The 3sσ level of NaF¹⁹⁺ at R = 0.3 bohr

An electron in ℝ³ has H = −½Δ − 11/r_A − 9/r_B in atomic units, with A and B fixed 0.3 apart. In ξ = (r_A+r_B)/0.3 and η = (r_B−r_A)/0.3, 3sσ has axial angular momentum m = 0, 2 nodes in ξ and no node in η. We enclose the 3sσ eigenvalue E.

Bounds are rounded outwards (lower ones down, upper ones up). Gaps and percentages come from the printed numbers, unless stated otherwise.

At R = 0 the level is the 3s state of charge 20, at −200/9. At large R, 3sσ becomes A's n = 3 parabolic state with n₁ = 2, n₂ = 0, at −121/18.

With E = −(200/9)p², 2r_Ar_B(H−E) splits into
X = −∂(ξ²−1)∂ + p²(ξ²−1) − 6ξ on ξ > 1 and Y = −∂(1−η²)∂ + p²(1−η²) − 0.6η on |η| < 1.
Let α be X's third eigenvalue, and β Y's lowest. Both grow with p, and they cancel at the p of 3sσ. So any p and λ with α ≥ λ ≥ −β prove E ≥ −(200/9)p², and the reverse inequalities prove the reverse.

For a lower bound take p = 0.86 and λ = −0.4, and put ν = 6/2p = 150/43 and x = 1.72(ξ−1). Expand in Laguerre functions, f = e^(−x/2) Σ cₖLₖ(x). X is the diagonal 3.44(k+1/2) − ν(ν−1) − 6, plus D†D with D = x d/dx + x/2 − 107/43. D†D is a sum of squares that link neighbouring k. Dropping the squares that reach k ≥ 4 can only lower X + 0.4. It leaves a diagonal tail ≥ 1.19 and this form, exact in the proof and rounded here:
−12.56c₀² − 9.120c₁² − 5.680c₂² − 2.240c₃² + (2.488c₀ + c₁)² + (1.488c₁ + 2c₂)² + (0.4884c₂ + 3c₃)².
Gaussian elimination, here and below on the exact form, gives the pivots −6.37 (c₀), −4.93 (c₁), 0.354 (c₂), 0.704 (c₃). Each negative one counts an eigenvalue under λ, and with 2 negative pivots, α ≥ −0.4.

On series Σ (2l+1)uₗPₗ(η) of Legendre polynomials, Y − 0.4 has the form Σ [(2l+1)(l²+l−1)uₗ² + 0.6(l+1)(uₗ−uₗ₊₁)² + 0.7396(l+1)(l+2)(uₗ−uₗ₊₂)²/(2l+3)]. Dropping the squares that reach l ≥ 4 leaves a tail ≥ 19 and this symmetric 4×4 band matrix:
l | diagonal | to l+1 | to l+2 | pivot
0 | 0.09307 | −0.6 | −0.4931 | 0.0931
1 | 5.688 | −1.2 | −0.8875 | 1.82
2 | 28.49 | −1.8 | – | 15.3
3 | 79.69 | – | – | 78.2
With no negative pivot, β ≥ 0.4 and E ≥ −(200/9)(0.86)² ≥ −16.44.

For an upper bound keep every square, but set the coefficients with k ≥ 4 or l ≥ 4 to zero, which can only raise α and β. At p = 0.855, λ = −0.45 and ν = 200/57, X + 0.45 gives
−12.64c₀² − 9.223c₁² − 5.803c₂² − 2.383c₃² + (2.509c₀ + c₁)² + (1.509c₁ + 2c₂)² + (0.5088c₂ + 3c₃)² + (−0.4912c₃)²,
with pivots −6.35 (c₀), −4.95 (c₁), 0.294 (c₂), −1.07 (c₃), so α < −0.45. Y − 0.45 gives Σ [(2l+1)(l²+l−1.05)uₗ² + 0.6(l+1)(uₗ−uₗ₊₁)² + 0.731025(l+1)(l+2)(uₗ−uₗ₊₂)²/(2l+3)], which is about −0.33 at (u₀, u₁, u₂, u₃) = (6, 1, 0, 0). So β < 0.45 and E < −16.24.

Keeping N Laguerre and L Legendre terms, and tuning p, gives these bounds on E. The spreads are the distances between the two bounds on α, and on β, at the true p.
N | L | α spread | β spread | lower | upper | gap/(−E) | time
0 | 0 | – | – | −27.7 | none | – | 7 ms
4 | 2 | 0.008 | 0.5 | −17.20 | −16.33 | 5.3% | 8 ms
4 | 4 | 0.008 | 0.0006 | −16.371 | −16.356 | 0.092% | 10 ms
5 | 4 | 0.0009 | 0.0006 | −16.3700 | −16.3675 | 0.015% | 8 ms
6 | 6 | 0.0001 | 6×10⁻⁸ | −16.36880 | −16.36856 | 0.0015% | 10 ms
8 | 6 | 6×10⁻⁶ | 6×10⁻⁸ | −16.368734 | −16.368722 | 7.3×10⁻⁵% | 7 ms
10 | 6 | 4×10⁻⁷ | 6×10⁻⁸ | −16.36873007 | −16.36872926 | 4.9×10⁻⁶% | 7 ms
The first row, with no squares, solves 10p + 3/p − 9/p² = 6.6. With long cuts but one whole group of squares omitted, the bound is −24.9 without D†D (52% too low), −17.24 without 0.6(1−η) (5.3% too low) and −17.18 without p²(1−η²) (5.0% too low).

Uncertified, the eigenfunctions of X and Y for 3sσ have ⟨ξ⟩ = 3.009, ⟨ξ²⟩ = 14.33, ⟨η⟩ = 0.223 and ⟨η²⟩ = 0.371. So ⟨1/r_A⟩ = (20/3)(3.009 + 0.223)/(14.33 − 0.371) = 1.54, ⟨1/r_B⟩ = (20/3)(3.009 − 0.223)/(14.33 − 0.371) = 1.33. Their unrounded values give ⟨−½Δ⟩ = 12.6 and, by the virial theorem, dE/dR = 13.

Stretching NaF¹⁹⁺ in 3sσ, cuts that reach a gap of 0.01% before rounding give:
R | p | N | L | E
0.15 | 0.46 | 6 | 4 | [−18.762, −18.760]
0.3 | 0.86 | 6 | 4 | [−16.370, −16.368]
0.5 | 1.3 | 5 | 5 | [−14.388, −14.387]
0.8 | 2.0 | 4 | 6 | [−12.632, −12.630]
1.2 | 2.9 | 4 | 7 | [−11.312, −11.310]
2.5 | 5.4 | 5 | 9 | [−9.4478, −9.4474]